A sum of squares for a multi-spin Ising model in a transverse field on an infinite decorated chain of three sites per cell

Each site has a spin ½ with Pauli matrices X, Y, Z, and a string is a product of these. H is the sum of h over all shifts of the site numbers by multiples of 3. Enclose the ground-state energy per cell, e₀, for
  (a) h = −2Z₁Z₄Z₅ − 5X₁ − 2X₂ − 2X₃
  (b) h = −Z₁Z₄Z₅ − 2X₁ − 2X₂ − X₃
  (c) h = −3Z₁Z₄Z₅ − 3X₁ − 4X₂ − X₃

Bounds are rounded outwards (lower ones down, upper ones up). Unless stated otherwise, percentages come from the rounded numbers as printed.

(a) Giving each term its own lowest eigenvalue, e₀ ≥ −11. The aim is to write the energy as a constant plus squares A†A, whose means cannot be negative. H is unchanged by shifts. Average the ground state over them, and write ≃ between operators that then have equal means. In A†A, two strings with real coefficients leave a cross term only if they commute, and a relative factor i reverses that. Take
  A₁ = 1 − 5Z₁Z₄Z₅ + 3iZ₁Y₄Z₅ + 2iZ₁Z₄Y₅
    A₁†A₁ = 39 − 10Z₁Z₄Z₅ − 30X₄ − 20X₅ + 12X₄X₅ ≃ 39 − 10Z₁Z₄Z₅ − 30X₁ − 20X₂ + 12X₁X₂
  A₂ = 1 − 3X₁ + 2X₂ − iY₁Z₄Z₅
    A₂†A₂ = 15 − 6X₁ + 4X₂ − 12X₁X₂ − 6Z₁Z₄Z₅
Let W = A₁†A₁ + A₂†A₂, and compare it with the energy term by term:
operator | coefficient in W | in 8h
Z₁Z₄Z₅ | −10 − 6 = −16 | −16
X₁ | −30 − 6 = −36 | −40
X₂ | −20 + 4 = −16 | −16
X₃ | 0 | −16
X₁X₂ | 12 − 12 = 0 | 0
1 | 39 + 15 = 54 | 0
So 8h ≃ W − 54 − 4X₁ − 16X₃. As ⟨W⟩ ≥ 0 and no string's mean exceeds 1 in size, e₀ ≥ (−54 − 4 − 16)/8 = −37/4 = −9.25.

For an upper bound, start from the state with X₁ = X₂ = X₃ = 1, repeated every three sites. With c = cos θ and s = sin θ, U = exp(iθG/2) has U†PU = cP + i·sPG if P anticommutes with G. Apply U, with all its repeats, for
  G = Z₁Z₄Y₅, c₁ = 40/41, s₁ = 9/41
Only products of the fixed strings have nonzero means in the starting state, so ⟨Z₁Z₄Z₅⟩ = s₁ = 9/41, ⟨X₁⟩ = c₁² = 1600/1681, ⟨X₂⟩ = c₁ = 40/41, ⟨X₃⟩ = 1. This gives ⟨h⟩ = −2·(9/41) − 5·(1600/1681) − 2·(40/41) − 2 ≤ −9.1493.

Hence −9.25 ≤ e₀ ≤ −9.1493, a gap of 1.1% of the trial energy's depth below the spectrum's mean (at 0). A ring of 12 sites gives −9.167 (uncertified). Of the unrounded lower bound's slack in that ring, in shares rounded to add up, the squares in turn hold 41%, 42%, and the leftover terms 17%.

(b) Term by term, e₀ ≥ −6. Average as before. Take
  A₁ = 3X₁ − 3X₂ + iY₁Z₄Z₅
    A₁†A₁ = 19 − 18X₁X₂ − 6Z₁Z₄Z₅
  A₂ = 1 − 6Z₁Z₄Z₅ + 3iZ₁Y₄Z₅ + 3iZ₁Z₄Y₅
    A₂†A₂ = 55 − 12Z₁Z₄Z₅ − 36X₄ − 36X₅ + 18X₄X₅ ≃ 55 − 12Z₁Z₄Z₅ − 36X₁ − 36X₂ + 18X₁X₂
Let W = A₁†A₁ + A₂†A₂:
operator | in W | in 18h
Z₁Z₄Z₅ | −6 − 12 = −18 | −18
X₁ | −36 | −36
X₂ | −36 | −36
X₃ | 0 | −18
X₁X₂ | −18 + 18 = 0 | 0
1 | 19 + 55 = 74 | 0
So 18h ≃ W − 74 − 18X₃. Thus e₀ ≥ (−74 − 18)/18 = −46/9 ≥ −5.1112.

For an upper bound, start from the state with X₁ = X₂ = X₃ = 1, repeated every three sites. Apply U, with all its repeats, for
  G = Z₁Z₄Y₅, c₁ = 40/41, s₁ = 9/41
Then ⟨Z₁Z₄Z₅⟩ = s₁ = 9/41, ⟨X₁⟩ = c₁² = 1600/1681, ⟨X₂⟩ = c₁ = 40/41, ⟨X₃⟩ = 1. This gives ⟨h⟩ = −9/41 − 2·(1600/1681) − 2·(40/41) − 1 = −8530/1681 ≤ −5.0743.

Hence −5.1112 ≤ e₀ ≤ −5.0743, a gap of 0.73% of the trial energy's depth below the spectrum's mean (at 0). A ring of 12 sites gives −5.083. The squares hold 51%, 49%, and the leftover terms 0%.

(c) Term by term, e₀ ≥ −11. Average as before. Take
  A₁ = 3 − Z₁Z₄Z₅ − X₄ − 2X₅
    A₁² = 15 − 6Z₁Z₄Z₅ − 6X₄ − 12X₅ + 4X₄X₅ ≃ 15 − 6Z₁Z₄Z₅ − 6X₁ − 12X₂ + 4X₁X₂
  A₂ = 1 − 3X₁ + 2X₂ − iY₁Z₄Z₅
    A₂†A₂ = 15 − 6X₁ + 4X₂ − 12X₁X₂ − 6Z₁Z₄Z₅
Let W = 3A₁² + A₂†A₂:
operator | in W | in 8h
Z₁Z₄Z₅ | 3·(−6) − 6 = −24 | −24
X₁ | 3·(−6) − 6 = −24 | −24
X₂ | 3·(−12) + 4 = −32 | −32
X₃ | 0 | −8
X₁X₂ | 3·4 − 12 = 0 | 0
1 | 3·15 + 15 = 60 | 0
So 8h ≃ W − 60 − 8X₃. Thus e₀ ≥ (−60 − 8)/8 = −17/2 = −8.5.

For an upper bound, start from the state with X₁ = X₂ = X₃ = 1, repeated every three sites. Apply U, with all its repeats, for
  G = Z₁Z₄Y₅, c₁ = 24/25, s₁ = 7/25
Then ⟨Z₁Z₄Z₅⟩ = s₁ = 7/25, ⟨X₁⟩ = c₁² = 576/625, ⟨X₂⟩ = c₁ = 24/25, ⟨X₃⟩ = 1. This gives ⟨h⟩ = −3·(7/25) − 3·(576/625) − 4·(24/25) − 1 = −8.4448.

Hence −8.5 ≤ e₀ ≤ −8.4448, a gap of 0.65% of the trial energy's depth below the spectrum's mean (at 0). A ring of 12 sites gives −8.448. The squares hold 75%, 25%, and the leftover terms 0%.